Cutting the dication of heptafulvalene into fragments: lower bounds in the Hubbard model

The neutral parent is C₁₄H₁₂, with the SMILES C1=CC=CC(=C2C=CC=CC=C2)C=C1. Its 14 carbons, numbered in that order, have one π orbital each, and the 15 bonds are 1–2–…–12, 13–14, 1–14, 5–13 and 6–12. The Hamiltonian is H = −t Σ hᵢⱼ + U Σ nᵢ↑nᵢ↓, where hᵢⱼ = Σσ (c†ᵢσ cⱼσ + h.c.) hops along a bond. Here t = 1 and U = 4, so energies are in units of t.

We bound E₀, the lowest energy of this finite lattice model with 12 π electrons, using interacting pieces of at most seven atoms.

Bounds are rounded outwards (lower ones down, upper ones up). Gaps and percentages come from the printed numbers.

From above, the best determinant found, which breaks spin symmetry with |n↑ − n↓| up to 0.73, gives −8.718 and a matrix-product state of bond dimension 200 gives E₀ ≤ −11.200, with a hopping energy of −15.7. For a lower bound, put xᵢ = nᵢ − 1 and qᵢ = xᵢ²/2. Since Σxᵢ = −2, the on-site terms equal 4Σqᵢ − 4, and any multiple μ(Σxᵢ + 2) can be subtracted. If H is cut into pieces, E₀ is at least the sum of their lowest eigenvalues, each taken over all electron numbers N and spins S (Anderson's bound).

Start with the stars (an atom and its neighbours). Each term is shared equally among those of the 14 pieces that contain it. Here μ = −1.2, which leaves a constant of −1.6. Like pieces share a row.

piece | how many | N, S | energy ≥
−0.5(h₁₂ + h₂₃) + (4/3)(q₁ + q₂ + q₃) + 0.4(x₁ + x₂ + x₃) | 8 | 2, 0 | −0.817
−0.5(h₃₄ + h₄₅) + (4/3)(q₃ + q₄) + q₅ + 0.4(x₃ + x₄) + 0.3x₅ | 4 | 2, 0 | −0.853
−0.5(h₄₅ + h₅₆ + h₅,₁₃) + (4/3)(q₄ + q₁₃) + q₅ + q₆ + 0.4(x₄ + x₁₃) + 0.3(x₅ + x₆) | 2 | 3, 1/2 | −1.118

So E₀ ≥ −1.6 − 8×0.817 − 4×0.853 − 2×1.118 = −13.784. The pieces' ground states disagree: ⟨h₄₅⟩ is 0.96 in {4, 5, 6, 13} but 1.30 in {3, 4, 5} (the symmetry-averaged trial state has 1.03), and ⟨q₄⟩ is 0.123 in {4, 5, 6, 13} but 0.225 in {2, 3, 4} (the trial state has 0.149). Moving a little of a term to the piece where it contributes the higher energy raises the sum.

The next table tunes the shares, then adds a free-electron piece that spans the whole graph (its minimum is −Σ|one-electron levels|), and then lets overlapping pieces trade terms Sᵢ·Sⱼ, xᵢxⱼ and longer hops that cancel in the sum. Each entry has its own tuned μ. A linking piece is a bond that those rings miss, with its neighbours if that makes at most six.

pieces | how many | atoms in each | equal | tuned | free piece | trades | gap/hopping energy | seconds
bonds | 15 | 2 | −18.262 | −18.175 | −15.726 | −15.726 | 29% | 1.2
stars | 14 | 3–4 | −13.644 | −13.064 | −13.064 | −12.744 | 9.8% | 1.6
connected triples | 18 | 3 | −14.270 | −13.814 | −13.576 | −13.079 | 12% | 1.7
heptagons with linking pieces | 3 | 6–7 | −11.995 | −11.712 | −11.712 | −11.619 | 2.7% | 55
connected sets of four | 24 | 4 | −13.753 | −12.317 | −12.317 | −12.236 | 6.6% | 5.3
bonds with all their neighbours | 15 | 4–6 | −13.234 | −12.164 | −12.164 | −12.039 | 5.3% | 15

For the heptagons with linking pieces, the three steps remove 36%, 0% and 12% of the equal shares' gap.

Here is a whole certificate on the heptagons with linking pieces, with the shares from the column “tuned” rounded. Here μ = −1.1, which leaves a constant of −1.8. Copies are images under the symmetries of H. A piece's slack is its mean in the symmetry-averaged trial state less its bound.

piece | copies | N, S | energy ≥ | slack
−(h₁₂ + h₁,₁₄ + h₂₃ + h₃₄ + h₁₃,₁₄) − 0.5(h₄₅ + h₅,₁₃) + 4(q₁ + q₂ + q₃ + q₁₄) + 3.2(q₄ + q₁₃) + q₅ + 1.1(x₁ + x₂ + x₃ + x₁₄) + 0.9(x₄ + x₁₃) + 0.3x₅ | 2 | 6, 0 | −4.005 | 0.107
−0.5(h₄₅ + h₅,₁₃ + h₆₇ + h₆,₁₂) − h₅₆ + 0.8(q₄ + q₇ + q₁₂ + q₁₃) + 3(q₅ + q₆) + 0.2(x₄ + x₇ + x₁₂ + x₁₃) + 0.8(x₅ + x₆) | 1 | 6, 0 | −1.923 | 0.319

So E₀ ≥ −1.8 − 2×4.005 − 1.923 = −11.733. The slacks of all copies add up to 0.533, which is this certificate's gap, and 60% of that lies in the piece on {4, 5, 6, 7, 12, 13}. The best entry in the table of all the cuts gives −11.619 ≤ E₀ ≤ −11.200.